Raising a lower bound with dressed operators: two C–H σ bonds and one lone pair of thioketene with its C1–H5 bond stretched to 1.55 Å

Thioketene (C₂H₂S, SMILES C=C=S, with its heavy atoms numbered from the left), with its C1–H5 bond stretched from 1.08 to 1.55 Å. Bond lengths in Å: C1–H4 1.08. We keep 6 electrons in 5 localized RHF/6-31G* orbitals, and freeze the other 24. Filled in the mean field: 1 = σ(C1–H4), 2 = σ(C1–H5), 3 = p(S). Empty: 4 = σ*(C1–H5), 5 = σ*(C1–H4).

Let a_p and b_p remove an up and a down electron from orbital p, and E_pq = a_p†a_q + b_p†b_q. Then H = Σ h_pq E_pq + ½ Σ (pq|rs) (E_pq E_rs − δ_qr E_ps) is defined by these rounded integrals, with h_pq = h_qp and (pq|rs) = (qp|rs) = (rs|pq). Any others are set to zero. That can drop small repulsion integrals, apart from their mean field, which we add to h. With that and the rounding, this H is only a model of the active space. Energies are in millihartree.
h11 = −2485, h22 = −2133, h33 = −1522, h44 = −1713, h55 = −1550, h12 = −90, h14 = −28, h15 = −188, h24 = −261, h25 = −25, h45 = −37
(11|11) = 692, (11|22) = 365, (11|33) = 174, (11|44) = 376, (11|55) = 642, (22|22) = 534, (22|33) = 169, (22|44) = 533, (22|55) = 360, (33|33) = 443, (33|44) = 166, (33|55) = 171, (44|44) = 573, (44|55) = 372, (55|55) = 651
(12|12) = 17, (13|13) = 2, (14|14) = 19, (15|15) = 153, (24|24) = 158, (25|25) = 16, (45|45) = 18
(11|12) = 6, (11|14) = −5, (11|15) = 13, (11|24) = 111, (11|25) = 28, (11|45) = 6, (22|12) = 26, (22|14) = 25, (22|15) = 76, (22|24) = 11, (22|25) = −4, (33|12) = −6, (33|14) = −4, (33|15) = 17, (33|24) = 23, (33|25) = −5, (33|45) = −8, (44|12) = 23, (44|14) = 22, (44|15) = 85, (44|24) = −12, (44|25) = −5, (55|14) = −7, (55|15) = −17, (55|24) = 111, (55|25) = 24, (55|45) = 2
(12|14) = 17, (12|15) = 15, (12|24) = 8, (12|25) = 11, (12|45) = 12, (14|15) = 10, (14|24) = 2, (14|25) = 11, (14|45) = 14, (15|24) = 41, (15|25) = −10, (15|45) = −9, (24|25) = 3, (24|45) = −7, (25|45) = 15

E₀ is the lowest energy of this finite-basis H for 6 electrons with total spin 0. ⟨H⟩ is linear in the moments γ_pq = ⟨E_pq⟩ and Γ(pq|rs) = ⟨E_pq E_rs⟩ − δ_qr γ_ps, the spin-free one- and two-electron reduced density matrices (RDMs). As H is real, we can take the state to be real, with γ_pq = γ_qp and Γ(pq|rs) = Γ(rs|pq) = Γ(qp|sr). Minimizing ⟨H⟩ over all values of the moments that meet a chosen set of necessary conditions is a semidefinite program, and gives a lower bound (the variational 2-RDM method, or bootstrap).

Our operators are the excitations E_pq, the triplet excitations M_pq = √6 b_p†a_q, the singlet pairs S_pq = b_q a_p + b_p a_q, the triplet pairs T_pq = √6 a_q a_p, the hole pairs S† and T†, and c_p = √2 a_p and c†. The square roots only clear fractions. Averaging a state over all directions of its spin leaves γ and Γ unchanged, so we always do so, for trial states too. Then γ and Γ determine the averages of our operators' products. Normal ordering gives
⟨E_pq†E_rs⟩ = δ_pr γ_qs + Γ(qp|rs)
⟨M_pq†M_rs⟩ = 3δ_pr γ_qs − Γ(qp|rs) − 2Γ(qs|rp)
⟨S_pq†S_rs⟩ = Γ(pr|qs) + Γ(ps|qr)
⟨T_pq†T_rs⟩ = Γ(pr|qs) − Γ(ps|qr)
For holes, add 2δ_pq w_rs + 2δ_rs w_pq − δ_ps w_rq − δ_rq w_ps to each Γ(pq|rs), where w = δ − γ.

The N-representability conditions that we impose are:
- Sum rules, two for the number of electrons and one for the total spin: Σ γ_pp = 6, Σ_r Γ(pq|rr) = 5γ_pq and Σ_r Γ(pr|rq) = −γ_pq.
- Box bounds: 0 ≤ γ_pp ≤ 2, 0 ≤ Γ(pp|qq) ≤ 4, and any other γ is within ±1 and Γ within ±2.
- ⟨A†A⟩ ≥ 0 for each single operator A above.
- The square O†O has ⟨O†O⟩ ≥ 0 for every real combination O of the operators in a chosen basis, so that their moment matrix ⟨A†B⟩ is positive semidefinite. It has a block for each type of operator, and the constant 1 counts as type E. Complete blocks give the P (S, T), Q (S†, T†) and G (E, M) conditions.

This H is small enough to diagonalize, so we do that first. To make a trial state, we take the main kets of the exact lowest state, and optimize and round their amplitudes. This trial state, which we don't normalize, gives an upper bound. In its kets, pq creates the singlet pair a_p†b_q† + a_q†b_p†, and pp creates a_p†b_p†.
ψ = 200|11 22 33⟩ − 33|11 33 44⟩ − 17|22 33 55⟩ + 3|33 44 55⟩ + 2|12 33 45⟩ − 2|12 33 55⟩ − 2|15 24 33⟩ − 2|22 33 44⟩ − 2|22 33 45⟩ − |11 33 45⟩ − |11 33 55⟩
Its energy is U ≈ −7859.560, and its correlation energy, counted from its first ket, is 43. The orbitals hold 1.98, 1.95, 2.00, 0.05 and 0.02 electrons. By the gap we mean U minus the lower bound, and by a gain or loss a rise or fall of the lower bound. We also solve with complete blocks beforehand, and use that bound and E₀ to judge our progress and decide when to stop.

We start with the operators that come nearest to annihilating ψ, those whose ⟨A†A⟩ in ψ is under 0.1 times its average over all states with this number and spin:
Block E: all but the constant, E11, E22, E33, E41, E42, E43, E51, E52 and E53
Block M: all but M21, M23, M24, M41, M42, M43, M51, M52, M53 and M54
Block S: all but S11, S12, S13, S22, S23 and S33
Block S†: all but S22†, S25†, S44†, S45† and S55†
Block T: all but T12, T13 and T23
Block T†: all but T25† and T45†
Block c: c4, c5
Block c†: c1†, c2†, c3†
The bound is then −8825.

The solver's cost grows with the size of the moment matrix, so here we add dressed operators: fixed combinations of up to 5 terms, each of which takes only one row. To find candidates, we take the matrix that each block would have if it were complete, as 1 − θ times its value at the minimizer plus θ times its value in ψ. We search it for small submatrices with a negative eigenvalue, and round the lowest eigenvectors of the most promising. There are three ways to use each: imposing only its own square, adding it to the basis as one operator, so that it can mix with the others in its block, and adding each of its terms separately. Each way includes the one before. At each step we try each candidate as one operator, and keep the one that gains most. Afterwards we compare the three ways for the winner and a random sample of the others. Choices are made before rounding, and ties or very near ties are broken arbitrarily. Gains, losses and computed bounds follow from the rounded gaps, so a very small gain or loss shows as zero. Moments, matrix entries, weights and other diagnostics are each rounded from unrounded values, so they can disagree in the last digits, or show as zero when small. Numbers are computed in floating point unless they are called proved. Proved bounds are rounded outwards, and the windows between them come from the printed numbers, as do percentages. By the minimizer we mean the optimal moments, taken near their analytic centre if they aren't unique.

The dual solution is a certificate: it writes ⟨H⟩ as the bound plus nonnegative terms, such as weighted squares. A term's slack is its value in ψ, so the slacks add up to the gap and show where the bound, or ψ, falls short. In a tight certificate, an operator's square can therefore have a large weight only if the operator nearly annihilates ψ. A certificate's split into squares isn't unique, so squares that we quote in different places can come from different splits.

Step 1. The gap is 965. We try 36 candidates, and show 6.
Slack in each block or other part of the certificate, leaving out any that rounds to zero: box bounds 929, single operators 16, E 8, M 3, S 4, S† 2, T 1, T† 1, c† 1.
Terms with most slack, taking at most one from each block: 153(2 + Γ(15|15)) has 280; 158(2 + Γ(24|24)) has 265; 82(2 + Γ(15|24)) has 159.
The off-diagonal moments that lower the minimizer's energy most, relative to ψ, are Γ(11|24) = −2 (0.00 in ψ; coefficient 222 in ⟨H⟩, counting every term with this moment), Γ(15|15) = −2 (−0.17 in ψ; coefficient 153 in ⟨H⟩) and Γ(24|24) = −2 (−0.32 in ψ; coefficient 158 in ⟨H⟩).
The minimizer has Γ(25|33) = −2 (0.00 in ψ; coefficient −10 in ⟨H⟩) and Γ(14|25) = −2 (0.00 in ψ; coefficient 22 in ⟨H⟩). For A = E14, B = E25, C = E52 and D = E33,
⟨A†A⟩ = γ44 + Γ(14|41) = 0
⟨A†B⟩ = Γ(14|52) = 0, ⟨B†B⟩ = γ55 + Γ(25|52) = 0
⟨A†C⟩ = Γ(14|25) = −2, ⟨B†C⟩ = Γ(25|25) = −2, ⟨C†C⟩ = γ22 + Γ(25|52) = 2
⟨A†D⟩ = Γ(14|33) = −2, ⟨B†D⟩ = Γ(25|33) = −2, ⟨C†D⟩ = Γ(25|33) = −2, ⟨D†D⟩ = γ33 + Γ(33|33) = 4
So O = A + B + C + 0.8D has ⟨O†O⟩ = −13, against 4.5 in ψ.
θ | O | ⟨O†O⟩ | in ψ | gain from its square | as one operator | as separate terms
0 | E14 + E25 + E52 + 0.8 E33 | −13 | 4.5 | 8 | 91 | 134
0.7 | M15 + M24 − 0.5 M42 − 0.5 M51 | −21 | 1.6 | 293 | 347 | 733
0 | S44 + S45 + 0.8 S12 + 0.7 S11 + 0.7 S22 | −30 | 4.1 | 80 | 151 | 830
0.7 | T15 − T24 + 0.8 T14 + 0.4 T12 | −5.8 | 1.0 | 5 | 8 | 8
0 | c4 + 0.6 c2 + 0.6 c5 + 0.3 c1 | −1.6 | 0.94 | 2 | 5 | 8
0.7 | c2† + 0.8 c1† − 0.3 c4† − 0.1 c5† | −1.1 | 0.26 | 3 | 4 | 8
We keep M15 + M24 − 0.5 M42 − 0.5 M51. Since M24 puts an electron into the nearly full σ(C1–H5), it nearly annihilates ψ, and its square averages to only 0.16 there.

Step 2. The gap is 618. We try 24 candidates, and show 6.
Slack by part: box bounds 548, single operators 9, E 7, M 43, S 8, S† 2, T 1.
Terms with most slack: 142(2 − Γ(14|25)) has 284; 65(2 + Γ(24|24)) has 109.
Off the diagonal, the energy is lowered most by Γ(24|24) = −2 (−0.32 in ψ; coefficient 158 in ⟨H⟩), Γ(15|15) = −1 (−0.17 in ψ; coefficient 153 in ⟨H⟩), Γ(15|24) = −1 (−0.06 in ψ; coefficient 82 in ⟨H⟩) and Γ(14|15) = −2 (−0.02 in ψ; coefficient 20 in ⟨H⟩).
The minimizer has Γ(14|25) = 2 (0.00 in ψ; coefficient 22 in ⟨H⟩), γ11 = 2, γ55 = 0, Γ(14|41) = 0 and Γ(25|52) = 0. For O = E25 − 0.6 E41,
⟨O†O⟩ = [γ55 + Γ(25|52)] + 0.36[γ11 + Γ(14|41)] − 1.2Γ(14|25) = 0.00 + 0.72 − 2.40 = −1.68, against 0.70 in ψ.
θ | O | ⟨O†O⟩ | in ψ | gain from its square | as one operator | as separate terms
0 | E25 − 0.6 E41 | −1.7 | 0.70 | 198 | 312 | 312
0 | E14 − E25 + E41 | −6.0 | 1.9 | 57 | 312 | 312
0.7 | M24 + 0.9 M25 − 0.7 M15 − 0.6 M42 − 0.6 M52 | −31 | 3.1 | 85 | 143 | 532
0.7 | M24 + 0.8 M25 − 0.6 M42 | −11 | 1.1 | 97 | 336 | 386
0.7 | S44 + 0.9 S55 − 0.6 S12 + 0.5 S22 + 0.3 S11 | −18 | 1.3 | 143 | 174 | 484
0.7 | S22† + 0.9 S11† + 0.6 S45† + 0.5 S44† + 0.3 S55† | −18 | 1.2 | 164 | 183 | 489
We keep M24 + 0.8 M25 − 0.6 M42. Since M25 takes an electron from the nearly empty σ*(C1–H4), it nearly annihilates ψ, and its square averages to only 0.0045 there.

Step 3. The gap is 282.0. We try 24 candidates, and show 6.
Off the diagonal, the energy is lowered most by Γ(15|24) = −2 (−0.06 in ψ; coefficient 82 in ⟨H⟩), Γ(24|24) = −0.61 (−0.32 in ψ; coefficient 158 in ⟨H⟩) and Γ(14|14) = −2 (−0.02 in ψ; coefficient 19 in ⟨H⟩).
The minimizer has Γ(15|24) = −2 (−0.06 in ψ; coefficient 82 in ⟨H⟩), γ11 = 1.97, γ55 = 0.03, Γ(11|44) = 0.04, Γ(14|25) = 1.00, Γ(14|41) = −0.02, Γ(22|55) = 0.05 and Γ(25|52) = −0.02. For O = M25 − 0.4 M41,
⟨O†O⟩ = [3γ55 − 2Γ(22|55) − Γ(25|52)] + 0.16[3γ11 − 2Γ(11|44) − Γ(14|41)] + 0.8[Γ(14|25) + 2Γ(15|24)] = 0.01 + 0.94 − 2.40 = −1.45, against 0.84 in ψ.
θ | O | ⟨O†O⟩ | in ψ | gain from its square | as one operator | as separate terms
0.7 | E15 + 0.6 E24 + 0.4 E42 | −1.6 | 0.16 | 136.1 | 170.4 | 170.4
0 | E15 + 0.6 E42 | −1.7 | 0.65 | 98.1 | 170.4 | 170.4
0 | M14 − 0.6 M41 | −5.1 | 2.0 | 26.8 | 155.7 | 155.7
0 | M25 − 0.4 M41 | −1.5 | 0.84 | 85.0 | 155.7 | 155.7
0 | S44 + 0.6 S11 | −3.4 | 1.5 | 26.8 | 39.3 | 39.3
0.7 | S22† + 0.9 S11† + 0.4 S44† + 0.3 S55† | −5.7 | 0.39 | 71.7 | 72.2 | 131.0
We keep E15 + 0.6 E24 + 0.4 E42.

Step 4. The gap is 111.6. We try 20 candidates, and show 5.
Slack by part: box bounds 70, single operators 2, E 17, M 15, S 6, S† 1, T 1.
Terms with most slack: 19(2 + Γ(14|14)) has 38; 16(2 + Γ(25|25)) has 32.
Off the diagonal, the energy is lowered most by Γ(14|14) = −2 (−0.02 in ψ; coefficient 19 in ⟨H⟩), Γ(15|15) = −0.40 (−0.17 in ψ; coefficient 153 in ⟨H⟩) and Γ(25|25) = −2 (−0.01 in ψ; coefficient 16 in ⟨H⟩).
The minimizer has Γ(14|14) = −2 (−0.02 in ψ; coefficient 19 in ⟨H⟩), γ11 = 1.93, γ44 = 0.10 and Γ(14|41) = −0.09. For O = E14 + 0.6 E41,
⟨O†O⟩ = [γ44 + Γ(14|41)] + 0.36[γ11 + Γ(14|41)] + 1.2Γ(14|14) = 0.01 + 0.66 − 2.40 = −1.73, against 0.67 in ψ.
θ | O | ⟨O†O⟩ | in ψ | gain from its square | as one operator | as separate terms
0 | E14 + 0.6 E41 | −1.7 | 0.67 | 27.5 | 36.5 | 36.5
0 | S44 + S55 + 0.7 S11 + 0.7 S22 | −10 | 2.6 | 56.5 | 79.4 | 87.9
0 | S11† + S22† + 0.7 S44† + 0.7 S55† | −10 | 2.6 | 56.4 | 63.6 | 90.1
0.7 | T45 − 0.03 T12 | −0.017 | 0.0036 | 0.8 | 1.9 | 1.9
0.7 | T12† − 0.03 T45† | −0.017 | 0.0036 | 0.8 | 1.8 | 1.8
We keep S44 + S55 + 0.7 S11 + 0.7 S22.

If a square averages to −v at the minimizer, forcing it up to zero should raise the bound by about kv²/2, where k is its stiffness. A new operator often gains more than that, since it allows other squares too. One extra solve gives the stiffness of every square: 1/k = gᵀ(∇²Φ)⁻¹g, where g is the gradient of that average with respect to the independent moments, and Φ = −μ Σ log det is the interior-point solver's barrier, summed over the blocks and scalar inequalities, at the central path's point with μ = gap/200. These estimates can be a poor guide, so we leave them out at steps where box bounds account for much of the gap, and out of a step's table if that has an estimate far above the gap.

Step 5. The gap is 32.2. We try 22 candidates, and show 5.
Off the diagonal, the energy is lowered most by Γ(15|15) = −0.37 (−0.17 in ψ; coefficient 153 in ⟨H⟩), Γ(15|24) = −0.36 (−0.06 in ψ; coefficient 82 in ⟨H⟩), Γ(11|24) = −0.08 (0.00 in ψ; coefficient 222 in ⟨H⟩) and Γ(24|24) = −0.41 (−0.32 in ψ; coefficient 158 in ⟨H⟩).
The minimizer has Γ(22|22) = 1.85 (1.94 in ψ) and Γ(14|14) = 0.16 (−0.02 in ψ; coefficient 19 in ⟨H⟩). For A = S22†, B = S11†, C = S44† and D = S55†,
⟨A†A⟩ = 4 − 4γ22 + 2Γ(22|22) = 0
⟨A†B⟩ = 2Γ(12|12) = −0.04, ⟨B†B⟩ = 4 − 4γ11 + 2Γ(11|11) = 0.00
⟨A†C⟩ = 2Γ(24|24) = −0.83, ⟨B†C⟩ = 2Γ(14|14) = 0.32, ⟨C†C⟩ = 4 − 4γ44 + 2Γ(44|44) = 3.73
⟨A†D⟩ = 2Γ(25|25) = 0.21, ⟨B†D⟩ = 2Γ(15|15) = −0.74, ⟨C†D⟩ = 2Γ(45|45) = 0.03, ⟨D†D⟩ = 4 − 4γ55 + 2Γ(55|55) = 3.77
So O = A − 0.8B + 0.3C − 0.2D has ⟨O†O⟩ = −0.43, against 0.15 in ψ.
θ | O | ⟨O†O⟩ | in ψ | k | kv²/2 | gain from its square | as one operator | as separate terms
0 | E15 + 0.9 E24 + 0.4 E42 + 0.3 E51 | −0.22 | 0.17 | 670 | 16 | 7.5 | 14.1 | 14.1
0.7 | M24 − 0.6 M15 − 0.2 M42 + 0.05 M51 | −0.18 | 0.011 | 140 | 2.3 | 3.0 | 4.0 | 4.0
0 | S22† − 0.8 S11† + 0.3 S44† − 0.2 S55† | −0.43 | 0.15 | 19 | 1.8 | 1.6 | 2.2 | 16.4
0 | T45 − 0.1 T12 | −0.024 | 0.048 | 1400 | 0.4 | 1.1 | 1.5 | 1.5
0.7 | T45 + 0.4 T15 − 0.03 T12 | −0.018 | 0.0038 | 1300 | 0.2 | 0.6 | 1.5 | 1.5
We keep E15 + 0.9 E24 + 0.4 E42 + 0.3 E51.

Step 6. The gap is 18.13. We try 14 candidates, and show 6.
Terms with most slack: the square of S44 + 0.63 S15 − 0.43 S55 − 0.25 S24 + … with weight 52 has 4.2; the square of E24 + 0.45 E15 + 0.25 E42 + 0.11 E55 + … with weight 257 has 3.2.
The minimizer has Γ(22|22) = 1.85 (1.94 in ψ), Γ(24|24) = −0.46 (−0.32 in ψ; coefficient 158 in ⟨H⟩), Γ(14|14) = 0.20 (−0.02 in ψ; coefficient 19 in ⟨H⟩), γ11 = 1.96, γ22 = 1.925, γ44 = 0.08, Γ(11|11) = 1.92, Γ(12|12) = −0.02 and Γ(44|44) = 0.02. For O = S22† − 0.3 S11† + 0.3 S44†,
⟨O†O⟩ = [4 − 4γ22 + 2Γ(22|22)] + 0.09[4 − 4γ11 + 2Γ(11|11)] + 0.09[4 − 4γ44 + 2Γ(44|44)] − 1.2Γ(12|12) + 1.2Γ(24|24) − 0.36Γ(14|14) = 0.00 + 0.00 + 0.33 + 0.02 − 0.55 − 0.07 = −0.27, against 0.076 in ψ.
θ | O | ⟨O†O⟩ | in ψ | k | kv²/2 | gain from its square | as one operator | as separate terms
0 | M24 − 0.2 M42 | −0.22 | 0.008 | 150 | 3.6 | 2.70 | 4.00 | 4.00
0 | S44 + 0.2 S22 | −0.18 | 0.005 | 330 | 5.3 | 5.28 | 6.94 | 6.94
0.7 | S44 − 0.4 S55 + 0.2 S22 − 0.1 S11 | −0.29 | 0.028 | 110 | 4.6 | 4.70 | 6.94 | 6.94
0 | S22† + 0.2 S44† | −0.22 | 0.005 | 440 | 11 | 8.00 | 9.48 | 10.10
0 | S22† − 0.3 S11† + 0.3 S44† | −0.27 | 0.076 | 81 | 3.0 | 2.42 | 4.39 | 10.10
0 | T15† − T24† − 0.03 T45† | −0.0059 | 0.0090 | 3300 | 0.06 | 0.07 | 0.17 | 0.17
We keep S22† + 0.2 S44†. To see why S22† and S44† go together, note that S22†|11 33 44⟩ = S44†|11 22 33⟩. These kets have amplitudes −33 and 200 in ψ, so they cancel in S22† + 0.17 S44†. Its square averages to 0.0004 in ψ, against 0.11 for S22† alone.

Step 7. The gap is 8.65. We try 17 candidates, and show 5.
The minimizer has Γ(44|55) = 0.035 (0.002 in ψ) and Γ(45|45) = 0.014 (0.003 in ψ; coefficient 18 in ⟨H⟩). For A = M45 and B = M54,
⟨A†A⟩ = 3γ55 − 2Γ(44|55) − Γ(45|54) = 0.008
⟨A†B⟩ = −3Γ(45|45) = −0.041, ⟨B†B⟩ = 3γ44 − 2Γ(44|55) − Γ(45|54) = 0.076
So O = A + 0.5B has ⟨O†O⟩ = −0.014, against 0.074 in ψ.
θ | O | ⟨O†O⟩ | in ψ | k | kv²/2 | gain from its square | as one operator | as separate terms
0 | E44 − 0.9 E11 + 0.9 E22 − 0.9 E55 | −0.11 | 0.004 | 410 | 2.5 | 2.78 | 5.27 | 5.56
0 | M45 + 0.5 M54 − 0.4 M14 − 0.3 M25 + 0.2 M21 | −0.031 | 0.076 | 470 | 0.23 | 0.34 | 0.64 | 0.65
0 | M45 + 0.5 M54 | −0.014 | 0.074 | 520 | 0.05 | 0.09 | 0.56 | 0.56
0.7 | M14 − 0.6 M24 + 0.1 M42 − 0.02 M52 | −0.011 | 0.0022 | 940 | 0.06 | 0.06 | 0.30 | 0.83
0 | S44 − 0.4 S55 + 0.2 S22 | −0.053 | 0.0079 | 730 | 1.0 | 0.88 | 3.02 | 3.02
We keep E44 − 0.9 E11 + 0.9 E22 − 0.9 E55. The sum E11 + E55 counts the electrons in σ(C1–H4) and σ*(C1–H4) together, and that number fluctuates much less than its parts: its variance is 0.00092 in ψ, against 0.031 for E55 alone.

Step 8. The gap is 3.38. We try 19 candidates, and show 6.
Terms with most slack: the square of E15 + 0.91 E55 + 0.89 E11 − 0.89 E22 + … with weight 55 has 0.8; the square of S24 − 0.79 S15 − 0.75 S44 + 0.68 S25 + … with weight 12 has 0.7; the square of S22† + 0.24 S15† + 0.2 S44† + 0.17 S11† + … with weight 71 has 0.5.
The minimizer has γ44 = 0.051 (0.055 in ψ) and Γ(12|45) = −0.007 (−0.014 in ψ; coefficient 24 in ⟨H⟩). For A = M24, B = M15 and C = M42,
⟨A†A⟩ = 3γ44 − 2Γ(22|44) − Γ(24|42) = 0.140
⟨A†B⟩ = −2Γ(12|45) − Γ(15|42) = −0.003, ⟨B†B⟩ = 3γ55 − 2Γ(11|55) − Γ(15|51) = 0.05
⟨A†C⟩ = −3Γ(24|24) = 0.941, ⟨B†C⟩ = −2Γ(14|25) − Γ(15|24) = 0.09, ⟨C†C⟩ = 3γ22 − 2Γ(22|44) − Γ(24|42) = 5.84
So O = A + 0.3B − 0.16C has ⟨O†O⟩ = −0.018, against 0.0078 in ψ.
θ | O | ⟨O†O⟩ | in ψ | k | kv²/2 | gain from its square | as one operator | as separate terms
0 | M24 + 0.7 M15 − 0.2 M42 − 0.1 M51 | −0.037 | 0.011 | 470 | 0.32 | 0.30 | 0.69 | 0.69
0 | M24 + 0.3 M15 − 0.16 M42 | −0.018 | 0.0078 | 1500 | 0.24 | 0.19 | 0.69 | 0.69
0 | M24 − 0.16 M42 | −0.011 | 0.0009 | 2800 | 0.17 | 0.21 | 0.69 | 0.69
0 | S44 − 0.4 S55 + 0.3 S45 + 0.15 S22 | −0.021 | 0.0034 | 940 | 0.21 | 0.30 | 0.65 | 0.65
0.7 | S22† + 0.7 S11† + 0.17 S44† + 0.07 S55† + 0.03 S45† | −0.025 | 0.0002 | 1400 | 0.44 | 0.35 | 0.57 | 1.14
0 | S22† + 0.16 S44† | −0.0051 | 0.00042 | 15000 | 0.20 | 0.17 | 0.30 | 0.30
We keep M24 + 0.7 M15 − 0.2 M42 − 0.1 M51. Note that M15|22 33 55⟩ = −M51|11 22 33⟩. These kets have amplitudes −17 and 200 in ψ, so they cancel in M15 − 0.085 M51. Its square averages to 0.0017 in ψ, against 0.045 for M15 alone.

Step 9. The gap is 2.694. We try 20 candidates, and show 5.
The minimizer has Γ(11|44) = 0.113 (0.106 in ψ) and Γ(14|14) = −0.07 (−0.02 in ψ; coefficient 19 in ⟨H⟩). For A = M14, B = M41 and C = M52,
⟨A†A⟩ = 3γ44 − 2Γ(11|44) − Γ(14|41) = 0.0038
⟨A†B⟩ = −3Γ(14|14) = 0.21, ⟨B†B⟩ = 3γ11 − 2Γ(11|44) − Γ(14|41) = 5.78
⟨A†C⟩ = −Γ(14|25) − 2Γ(15|24) = 0.13, ⟨B†C⟩ = −2Γ(12|54) − Γ(14|52) = 0.00, ⟨C†C⟩ = 3γ22 − 2Γ(22|55) − Γ(25|52) = 5.78
So O = A − 0.04B − 0.02C has ⟨O†O⟩ = −0.0066, against 0.0070 in ψ.
θ | O | ⟨O†O⟩ | in ψ | k | kv²/2 | gain from its square | as one operator | as separate terms
0 | E25 + 0.6 E24 + 0.1 E42 + 0.04 E22 + 0.02 E52 | −0.0067 | 0.0072 | 6800 | 0.15 | 0.130 | 0.447 | 0.604
0 | E25 + 0.6 E14 + 0.04 E22 | −0.0038 | 0.0070 | 4800 | 0.035 | 0.038 | 0.390 | 0.390
0.7 | E14 + 0.6 E15 + 0.06 E51 + 0.02 E41 + 0.016 E42 | −0.0021 | 0.00057 | 16000 | 0.035 | 0.042 | 0.201 | 0.201
0 | M14 − 0.04 M41 − 0.02 M52 | −0.0066 | 0.0070 | 920 | 0.020 | 0.021 | 0.290 | 0.678
0.7 | S55 − 0.9 S45 + 0.08 S11 − 0.05 S12 | −0.011 | 0.0003 | 3100 | 0.19 | 0.201 | 0.316 | 0.415
We keep E25 + 0.6 E24 + 0.1 E42 + 0.04 E22 + 0.02 E52. Note that E24|11 33 44⟩ = E42|11 22 33⟩. These kets have amplitudes −33 and 200 in ψ, so they cancel in E24 + 0.17 E42. Its square averages to 0.0019 in ψ, against 0.055 for E24 alone.

Step 10. The gap is 2.247. We try 17 candidates, and show 6.
The minimizer has Γ(45|45) = 0.017 (0.003 in ψ; coefficient 18 in ⟨H⟩). For A = S44, B = S45, C = S55 and D = S22,
⟨A†A⟩ = 2Γ(44|44) = 0.110
⟨A†B⟩ = 2Γ(44|45) = −0.003, ⟨B†B⟩ = Γ(44|55) + Γ(45|54) = 0.004
⟨A†C⟩ = 2Γ(45|45) = 0.035, ⟨B†C⟩ = 2Γ(45|55) = 0.007, ⟨C†C⟩ = 2Γ(55|55) = 0.032
⟨A†D⟩ = 2Γ(24|24) = −0.653, ⟨B†D⟩ = 2Γ(24|25) = −0.010, ⟨C†D⟩ = 2Γ(25|25) = −0.098, ⟨D†D⟩ = 2Γ(22|22) = 3.88
So O = A + 0.5B − 0.5C + 0.16D has ⟨O†O⟩ = −0.018, against 0.0048 in ψ.
θ | O | ⟨O†O⟩ | in ψ | k | kv²/2 | gain from its square | as one operator | as separate terms
0 | E14 + 0.3 E15 + 0.05 E41 + 0.03 E51 + 0.02 E22 | −0.0031 | 0.0049 | 6000 | 0.029 | 0.026 | 0.230 | 0.466
0 | S44 + 0.5 S45 − 0.5 S55 + 0.16 S22 | −0.018 | 0.0048 | 670 | 0.11 | 0.107 | 0.157 | 0.157
0 | S44 − 0.5 S55 + 0.16 S22 | −0.011 | 0.0046 | 920 | 0.056 | 0.052 | 0.157 | 0.157
0.7 | S44 − 0.2 S55 + 0.16 S22 | −0.0064 | 0.00039 | 3700 | 0.076 | 0.077 | 0.157 | 0.157
0.7 | S11† + 0.8 S22† + 0.16 S44† + 0.1 S55† + 0.03 S45† | −0.032 | 0.0018 | 1300 | 0.67 | 0.388 | 0.472 | 0.552
0 | T24 + 0.8 T15 − 0.23 T25 − 0.04 T14 − 0.01 T12 | −0.00028 | 0.0010 | 13000 | 0.001 | 0.001 | 0.003 | 0.003
We keep S11† + 0.8 S22† + 0.16 S44† + 0.1 S55† + 0.03 S45†. Note that S11†|22 33 55⟩ = S55†|11 22 33⟩. These kets have amplitudes −17 and 200 in ψ, so they cancel in S11† + 0.085 S55†. Its square averages to 0.0012 in ψ, against 0.030 for S11† alone.

Step 11. The gap is 1.775. We try 18 candidates, and show 4.
The minimizer has Γ(11|25) = −0.06 (0.00 in ψ; coefficient 56 in ⟨H⟩) and Γ(12|51) = 0.028 (0.000 in ψ; coefficient 30 in ⟨H⟩). For A = T15, B = T25, C = T14 and D = T12,
⟨A†A⟩ = Γ(11|55) − Γ(15|51) = 0.00111
⟨A†B⟩ = Γ(12|55) − Γ(15|52) = 0.0042, ⟨B†B⟩ = Γ(22|55) − Γ(25|52) = 0.043
⟨A†C⟩ = Γ(11|45) − Γ(14|51) = 0.0038, ⟨B†C⟩ = Γ(12|45) − Γ(15|42) = −0.033, ⟨C†C⟩ = Γ(11|44) − Γ(14|41) = 0.17
⟨A†D⟩ = Γ(11|25) − Γ(12|51) = −0.086, ⟨B†D⟩ = Γ(12|25) − Γ(15|22) = 0.03, ⟨C†D⟩ = Γ(11|24) − Γ(12|41) = −0.03, ⟨D†D⟩ = Γ(11|22) − Γ(12|21) = 5.78
So O = A − 0.14B − 0.05C + 0.02D has ⟨O†O⟩ = −0.00088, against 0.0031 in ψ.
θ | O | ⟨O†O⟩ | in ψ | k | kv²/2 | gain from its square | as one operator | as separate terms
0 | E14 + 0.5 E25 + 0.04 E41 + 0.02 E22 | −0.0021 | 0.0039 | 9500 | 0.021 | 0.025 | 0.198 | 0.389
0.7 | M15 − 0.3 M25 − 0.09 M51 − 0.05 M24 + 0.013 M52 | −0.0012 | 0.00027 | 39000 | 0.028 | 0.025 | 0.113 | 0.113
0.7 | S44 + 0.3 S45 − 0.2 S55 + 0.17 S22 | −0.0058 | 0.00067 | 3600 | 0.061 | 0.071 | 0.118 | 0.118
0 | T15 − 0.14 T25 − 0.05 T14 + 0.02 T12 | −0.00088 | 0.0031 | 15000 | 0.006 | 0.006 | 0.017 | 0.017
We keep E14 + 0.5 E25 + 0.04 E41 + 0.02 E22.

With 11 dressed operators, the bound is −7861.137 and the gap is 1.577. We stop here, because little is left to gain in this way. The operators' squares alone would leave a gap of 300, and their separate terms (15 new operators) would leave 1.326.
For comparison, a greedy search with up to 11 plain operators picks these, with the gap after each: E51 → 446; S22 → 133.0; M41 → 43.6; E42 → 29.10; S55† → 16.39; S45† → 11.80; S11 → 7.53; S12 → 5.67; S22† and S44† → 3.74; T45† → 3.62.

Completing every block, which gives all of P, Q and G, would leave a gap of 1.219. Adding the T1 and T2 conditions as well, ⟨O†O + OO†⟩ ≥ 0 for every cubic O, would leave 0.266.

The sum-of-squares certificate for the conditions that we chose, rounded to rational numbers and verified in exact arithmetic, proves E₀ ≥ −7861.137. These are some of its main squares:
weight | operator | slack
399 | E15 − 0.15 E25 − 0.14 E24 − 0.1 E55 + … | 0.19
222 | E24 + 0.43 E15 + 0.18 E42 + 0.15 E12 + … | 0.21
85 | E55 − 0.99 E44 + 0.98 E11 − 0.97 E22 + … | 0.57
68 | M15 − 0.29 M25 + 0.28 M55 − 0.26 M24 + … | 0.10
46 | M24 + 0.68 M15 − 0.53 M22 − 0.35 M44 + … | 0.05
25 | S55 + 0.54 S44 + 0.38 S15 + 0.28 S24 + … | 0.07

With the trial state, we have proved −7861.137 ≤ E₀ ≤ −7859.560, a window of 1.577, or 3.7% of ψ's correlation energy. Our earlier diagonalization gave E₀ ≈ −7859.826, so the lower bound is off by 1.311 and the upper by 0.266.